3 particles with the Riesz repulsion 1/r⁹ in a periodic 3D cell

3 identical classical particles lie in a periodic cell of volume 3, which is a 1 : 1 : 2 box. They and their images interact by v(r) = 1/r⁹. Enclose e₀, the least value of the energy per particle e.

Bounds, including those on the frustration, are rounded outwards (lower ones down, upper ones up). Gaps come from the printed bounds.

The edges are 1.145, 1.145, 2.289, and the wave exp(2πik·x) with indices (n₁ n₂ n₃) has k² = q/5.241, where q = 4n₁² + 4n₂² + n₃². Take Ewald's split v = s + w with s = ∫ exp(−τr²) τ^(7/2) dτ/Γ(9/2) over τ > π, and let a hat denote the Fourier transform. Then e = b + ½ Σ s(r) + ½ Σ m ŵ(k). The first sum is over a particle's partners and images, averaged over particles, and the second over k ≠ 0, with m = |Σ exp(2πik·x)|²/9. The constant is b = [ŵ(0) − w(0)]/2 = 0.825. Both sums are nonnegative, and a particle's own images give 0.304, so e₀ ≥ 1.12.

A Bravais lattice fits if its reciprocal basis has integer indices with determinant ±3. The best found are:
basis | q | first three r (partners) | ½ Σ s | ½ Σ m ŵ | e, at most
(1 0 1) (0 1 1) (1 0 −2) | 5, 5, 8 | 0.935 (2), 1.145 (8), 1.322 (2) | 2.08 | 0.29 | 3.20
(1 0 0) (0 1 1) (0 1 −2) | 4, 5, 8 | 0.853 (2), 1.079 (2), 1.145 (4) | 4.256 | 0.386 | 5.47
(1 0 0) (0 1 0) (0 0 3) | 4, 4, 9 | 0.763 (2), 1.145 (4), 1.376 (8) | 10.98 | 0.50 | 12.31
(0 0 1) (1 1 0) (1 −2 0) | 1, 8, 20 | 0.54 (2), 0.853 (4), 1.079 (2) | 264.0 | 2.4 | 268
The best of 304 numerical descents is lower by 0.23. Its fractional coordinates are about (0 0 0), (0 0 0.42), (0.5 0.5 0.71). A particle's nearest partners average 0.67 at 0.95, 5.33 at 1.05, 4 at 1.14 and 0.67 at 1.33, and its verified energy gives e₀ ≤ 2.97.

Following Delsarte and Yudin, move a function g(x) = Σ g_k cos(2πk·x)/3 from the first sum to the second. Both stay nonnegative if g lies below s summed over images and g_k ≥ −ŵ(k), and the bound rises by [g₀ − g(0)]/2. Linear programs find g, and Taylor bounds on boxes prove the inequality. Gaps are relative to the 2.15 between b and the upper bound. Unused waves have g_k = 0, so their ½ Σ m ŵ is dropped, which is listed for the best trial on the same scale. The relaxed (dual) optimum can give an unused wave an impossible m ≤ −0.002, and the first with k² < 5.5 is named.
q up to | waves | lower bound | gap | dropped | violated | seconds
1 | 2 | 1.98 | 46% | 12% | m(1 0 0) = −0.24 | 0.3
5 | 16 | 2.41 | 26% | 3.9% | m(1 0 3) = −0.26 | 0.4
12 | 46 | 2.50 | 22% | under 0.1% | m(1 0 3) = −0.26 | 0.1
17 | 76 | 2.61 | 17% | under 0.1% | – | 0.4
25 | 150 | 2.61 | 17% | under 0.1% | – | 0.3
So 2.61 ≤ e₀ ≤ 2.97.

Some waves of the best certificate, with m averaged over those related by symmetry (uncertified; 0 means zero within the solvers' tolerance):
indices | number | q | k | ŵ | ŵ + g_k | m, relaxed | m, trial
(0 0 1) | 2 | 1 | 0.437 | 2.15 | 6.67 | 0 | 0.026
(0 0 2) | 2 | 4 | 0.874 | 0.231 | 0 | 0.098 | 0.060
(1 0 0) | 4 | 4 | 0.874 | 0.231 | 0.499 | 0 | 0.11
(1 0 1) | 8 | 5 | 0.977 | 0.114 | 0 | 0.38 | 0.26
(1 0 2) | 8 | 8 | 1.235 | 0.0146 | 0 | 0.72 | 0.83
(1 1 0) | 4 | 8 | 1.235 | 0.0146 | 0 | 0.59 | 1
(0 0 3) | 2 | 9 | 1.310 | 0.00748 | 0 | 0.68 | 0.65
(1 1 1) | 8 | 9 | 1.310 | 0.00748 | 0 | 0.33 | 0.026
(1 1 2) | 8 | 12 | 1.513 | 0.00103 | 0.019 | 0 | 0.060
Over all waves, and from unrounded values, the trial's ½ Σ (ŵ + g_k) m is 85% of the gap, with 49% from (0 0 1), and its pairs' s − g is the rest.

The infinite fcc crystal has e = 2.208. This cell provably frustrates it, by between 0.40 and 0.77 per particle.